Forces and potentials from energy bounds for ¹Σ⁺ and ³Σ⁺ in LiHeH⁴⁺ (line with spacings R and 5R/4, R = 1.25 bohr)

Two electrons move in the continuum around fixed nuclei: Li, He and H lie on a line in that order, with spacings R and 5R/4, where R = 1.25. In atomic units Ĥ = h₁ + h₂ + 1/r₁₂, with h = −∇²/2 − 3/r_Li − 2/r_He − 1/r_H. Energies omit the nuclear repulsion, 6/1.25 + 2/1.5625 + 3/2.8125 ≈ 7.147. The point group is C∞v, of whose rotations about the z axis only multiples of 45° are used to sort the states. In each of the sectors ¹Σ⁺ (totally symmetric) and ³Σ⁺, the levels are E₀ ≤ E₁ ≤ …, with each multiplet counted once. What does an enclosure of E₀ prove about the exact state?

Bounds are rounded outwards (lower ones and ρ down, upper ones up), and the factor 2λ + 2c − s is rounded up. Relative widths come from the printed numbers.

Certified lower bounds on the levels of h include −6.555 (1σ), −4.633 (2σ), −2.624 (3σ) and −2.314 (4σ). Their sums bound the levels of Ĥ, as the repulsion is positive. Bazley's projection, 1/r₁₂ ≥ (Q r₁₂ Q)⁻¹ with Q spanned by the pairs of 25 orbitals, restores part of it:

sector | some low configurations without repulsion | Bazley's E₀ ≥ | Bazley's E₁ ≥
¹Σ⁺ | (1σ)² −13.110, 1σ 2σ −11.188, (2σ)² −9.266 | −11.654 | −10.163
³Σ⁺ | 1σ 2σ −11.188, 1σ 3σ −9.179, 1σ 4σ −8.869 | −10.445 | −8.709

A normalized ψ of K correlated Gaussians has λ = ⟨Ĥ⟩ and r = (Ĥ − λ)ψ. Even with half its kinetic energy, h is certified to stay above −12.1. So with T the electrons' kinetic energy and any s > 0, Ĥ + c ≥ (T + s)/2 for c = 24.2 + s/2. Given ρ ≤ E₁ and μ ≥ ⟨r|(Ĥ + c)⁻¹|r⟩, the weighted Temple inequality bounds λ − E₀ by ε = μ(ρ + c)/(ρ − λ). Where Bazley's bound on E₀ is closer, ε is the distance to that. The part χ of ψ orthogonal to the exact state lies above ρ and has ⟨χ|Ĥ − E₀|χ⟩ ≤ ε, so ‖χ‖² ≤ b = ε/(ρ − λ) and ⟨χ|T|χ⟩ ≤ τ = 2ε + (2λ + 2c − s)b. By hydrogen's inequality ⟨χ|1/r|χ⟩ ≤ ‖χ‖‖∇χ‖, its 1/r₁₂ is at most √(bτ), and its Σ1/r over both electrons twice that. For an operator A ≥ 0, √⟨A⟩ obeys the triangle inequality, so the exact mean lies between the two values (√⟨ψ|A|ψ⟩ ± √⟨χ|A|χ⟩)², once the larger is divided by 1 − b. Each step is rounded outwards, with μ covering the rounding of λ, and each ± has one more unit in its last digit for the rounding of the root before it.

¹Σ⁺ has ρ = −10.163, s = 5 and c = 26.7. Some smaller bases give:

K | λ | μ | ε | b | τ | √(T in ψ) ± √τ | exact T
32 | −11.5446 | 0.00322 | 0.0386 | 0.0280 | 0.787 | 2.608 ± 0.889 | [2.9, 12.6]
64 | −11.54586 | 0.000329 | 0.00394 | 0.00285 | 0.0801 | 2.609 ± 0.285 | [5.4, 8.4]
128 | −11.545976 | 2.58×10⁻⁵ | 0.000309 | 0.000224 | 0.00629 | 2.6085 ± 0.0795 | [6.39, 7.23]

At K = 256 (46 s), λ = −11.5459846 and μ = 2.89×10⁻⁶. Rounding up, ε = 0.0000346, b = 0.0000346/1.3829846 = 2.51×10⁻⁵, τ = 2·0.0000346 + 25.31·2.51×10⁻⁵ = 0.000705 and √(bτ) = 0.000134.

A | mean in ψ | its root ± √(bound in χ) | exact mean | relative width
T | 6.80439 | 2.6085 ± 0.0267 | [6.66, 6.95] | 4.3%
1/r₁₂ | 1.36753 | 1.1694 ± 0.0117 | [1.340, 1.396] | 4.1%
Σ1/r_Li | 4.84329 | 2.2007 ± 0.0165 | [4.77, 4.92] | 3.1%
Σ1/r_He | 2.18909 | 1.4796 ± 0.0165 | [2.140, 2.239] | 4.5%
Σ1/r_H | 0.80984 | 0.8999 ± 0.0165 | [0.780, 0.840] | 7.4%

³Σ⁺ has ρ = −8.709, s = 5 and c = 26.7. Some smaller bases give:

K | λ | μ | ε | b | τ | √(T in ψ) ± √τ | exact T
32 | −10.4257 | 0.00357 | 0.0193 | 0.0113 | 0.350 | 2.710 ± 0.593 | [4.4, 11.1]
64 | −10.42707 | 0.000384 | 0.00403 | 0.00235 | 0.0729 | 2.710 ± 0.271 | [5.9, 9.0]
128 | −10.427214 | 3.04×10⁻⁵ | 0.000319 | 0.000186 | 0.00577 | 2.7096 ± 0.0761 | [6.93, 7.77]

At K = 256 (41 s), λ = −10.4272240 and μ = 3.39×10⁻⁶. Rounding up, ε = 0.0000355, b = 0.0000355/1.7182240 = 2.07×10⁻⁵, τ = 2·0.0000355 + 27.55·2.07×10⁻⁵ = 0.000642 and √(bτ) = 0.000116.

A | mean in ψ | its root ± √(bound in χ) | exact mean | relative width
T | 7.34190 | 2.7096 ± 0.0255 | [7.20, 7.49] | 3.9%
1/r₁₂ | 0.73775 | 0.8589 ± 0.0109 | [0.719, 0.757] | 5.2%
Σ1/r_Li | 3.84825 | 1.9617 ± 0.0154 | [3.78, 3.91] | 3.4%
Σ1/r_He | 2.96874 | 1.7230 ± 0.0154 | [2.91, 3.03] | 4.0%
Σ1/r_H | 1.02463 | 1.0122 ± 0.0154 | [0.993, 1.056] | 6.1%

The total energy E is E₀ ∈ [λ − ε, λ] plus the centres' own [7.1466, 7.1467]. The virial theorem gives the force on a uniform stretch, −R dE/dR = E + ⟨T⟩:

state | E | E + ⟨T⟩ | dE/dR | the frame tends to
¹Σ⁺ | [−4.3995, −4.3992] | [2.2605, 2.5508] | [−2.05, −1.80] | expand
³Σ⁺ | [−3.2807, −3.2805] | [3.9193, 4.2095] | [−3.37, −3.13] | expand

The exact means are ordered as follows.
T: ¹Σ⁺ < ³Σ⁺
1/r₁₂: ³Σ⁺ < ¹Σ⁺
Σ1/r_Li: ³Σ⁺ < ¹Σ⁺
Σ1/r_He: ¹Σ⁺ < ³Σ⁺
Σ1/r_H: ¹Σ⁺ < ³Σ⁺